Building a superpotential for a sum of two powers, one function at a time

In the continuum in three dimensions, H = −∇² + V(r) (ħ = 1, mass ½), with V(r) = √r − 15/r. Bound the lowest level E with ℓ = 0 and with ℓ = 1 by factorizing H. Errors are relative to the kinetic energy.

Bounds are rounded outwards (lower ones down, upper ones up). Errors come from the printed numbers, unless stated otherwise; those marked "under" are worst cases, rounded up.

For ℓ = 0 and any φ(r), let A = d/dr − 1/r + φ. On reduced radial functions H = A†A + L, where L = V + φ′ + 2φ/r − φ², so E ≥ inf L (Barta), as A†A ≥ 0. If the solution of Au = 0 has a finite norm and energy, it gives the upper bound ⟨L⟩. Maximizing inf L is a convex problem. Of 28 candidate terms, each step adds the one that does best and can be rounded and proved in interval arithmetic, with near ties going to the shorter formula. A few of the others, picked by rank, are compared with it, using unrounded and uncertified optima. The tables give each step's bounds, L at a few radii, and the time to round and prove the lower bound. Errors are measured from the middle of the node count's interval.

1. Alone, a constant leaves an error of 0.12%. Using 1/(0.5 + r) instead would make it 190 times as large, and using e^(−2r) instead would make it 240 times as large. With φ = 7.51, L = 0.02/r − 56.4001 + √r ≥ −55.888, tightest at r ≈ 0.12. Here u = r exp(−7.51r).
2. Adding e^(−2r) removes 97% of the error. That gain would be 97% as large with r/√(0.25 + r²), 87% with r e^(−2r) and under 1% with 1/r. With φ = 7.5424 − 0.04106e^(−2r), L = 0.0848/r − 56.88779776 + √r − 0.08212e^(−2r)/r + 0.701501888e^(−2r) − 0.0016859236e^(−4r) ≥ −55.8232, tightest at r ≈ 0.076 and 0.29. Here u = r exp(−7.5424r − 0.02053e^(−2r)).
3. Adding r/(0.01 + r²) removes 52% of the error. That gain would be 84% as large with r/√(0.25 + r²), 53% with r e^(−400r²) and under 1% with 1/r. With φ = 7.5423 − 0.04185e^(−2r) + 0.000123r/(0.01 + r²), L = 0.0846/r − 56.88628929 + √r + 0.000369/(0.01 + r²) − 0.0018554058r/(0.01 + r²) − 0.000246015129r²/(0.01 + r²)² − 0.0837e^(−2r)/r + 0.71499051e^(−2r) + 0.0000102951r e^(−2r)/(0.01 + r²) − 0.0017514225e^(−4r) ≥ −55.82215, tightest at r ≈ 0.12 and 0.25.

A validated node count gives −55.8211999 < E < −55.8211998, with a kinetic energy near 56.5.
step | lower | error | upper | error | L(0.02) | L(0.089) | L(0.18) | L(0.31) | L(0.6) | time
1 | −55.888 | 0.12% | −55.821142 | 0.00010% | −55.259 | −55.877 | −55.865 | −55.779 | −55.592 | 7 ms
2 | −55.8232 | 0.0035% | −55.82119957 | under 6×10⁻⁷% | −55.7789 | −55.8230 | −55.8221 | −55.8231 | −55.8020 | 40 ms
3 | −55.82215 | 0.0017% | −55.82119953 | 5.7×10⁻⁷% | −55.81941 | −55.82197 | −55.82204 | −55.82176 | −55.8002 | 80 ms

Refitting without one term multiplies the final unrounded error by 16000 (a constant), 41 (e^(−2r)) and 2.1 (r/(0.01 + r²)). At step 2 the dual optimum (uncertified), the lowest-energy distribution that these terms can't rule out, puts probabilities 0.423 and 0.577 at r ≈ 0.0769 and 0.288. Its ⟨r⟩ ≈ 0.199 and ⟨V⟩ ≈ −112 compare with the true 0.200 and −112.

For ℓ = 1, L = V + φ′ + 4φ/r − φ².

1. Alone, a constant leaves an error of 0.45%. Using 1/(2 + r) instead would make it 24 times as large, and using e^(−0.5r) instead would make it 30 times as large. With φ = 3.8, L = 0.2/r − 14.44 + √r ≥ −13.335, tightest at r ≈ 0.54. Here u = r² exp(−3.8r).
2. Adding e^(−0.5r) removes 98% of the error. That gain would be 99% as large with 1/(2 + r). With φ = 3.924 − 0.1674e^(−0.5r), L = 0.696/r − 15.397776 + √r − 0.6696e^(−0.5r)/r + 1.3974552e^(−0.5r) − 0.02802276e^(−r) ≥ −13.2707, tightest at r ≈ 0.41 and 1.0. Here u = r² exp(−3.924r − 0.3348e^(−0.5r)).
3. Adding r e^(−4r²) removes 68% of the error. That gain would be 98% as large with r/√(4 + r²). With φ = 3.9284 − 0.1749e^(−0.5r) + 0.0058r e^(−4r²), L = 0.7136/r − 15.43232656 + √r − 0.6996e^(−0.5r)/r + 1.46160432e^(−0.5r) − 0.03059001e^(−r) + 0.029e^(−4r²) − 0.04556944r e^(−4r²) − 0.0464r²e^(−4r²) + 0.00202884r e^(−r(0.5 + 4r)) − 0.00003364r²e^(−8r²) ≥ −13.26968, tightest at r ≈ 0.26 and 0.51.

A validated node count gives −13.2691942 < E < −13.2691941, with a kinetic energy near 14.5.
step | lower | error | upper | error | L(0.1) | L(0.37) | L(0.61) | L(0.95) | L(2) | time
1 | −13.335 | 0.45% | −13.26888 | 0.0022% | −12.12 | −13.291 | −13.331 | −13.255 | −12.926 | 7 ms
2 | −13.2707 | 0.010% | −13.26919371 | 3.0×10⁻⁶% | −13.1870 | −13.2704 | −13.2700 | −13.2706 | −13.2484 | 30 ms
3 | −13.26968 | 0.0034% | −13.26919410 | under 7×10⁻⁷% | −13.2490 | −13.26954 | −13.26952 | −13.26883 | −13.2564 | 60 ms

At step 3 the dual optimum (uncertified), the lowest-energy distribution that these terms can't rule out, puts probabilities 0.120, 0.644 and 0.236 at r ≈ 0.262, 0.512 and 1.29. Its ⟨r⟩ ≈ 0.666 and ⟨V⟩ ≈ −27.7 compare with the true 0.656 and −27.7.

These factorizations alone put the excitation energy between 42.5515 and 42.5530.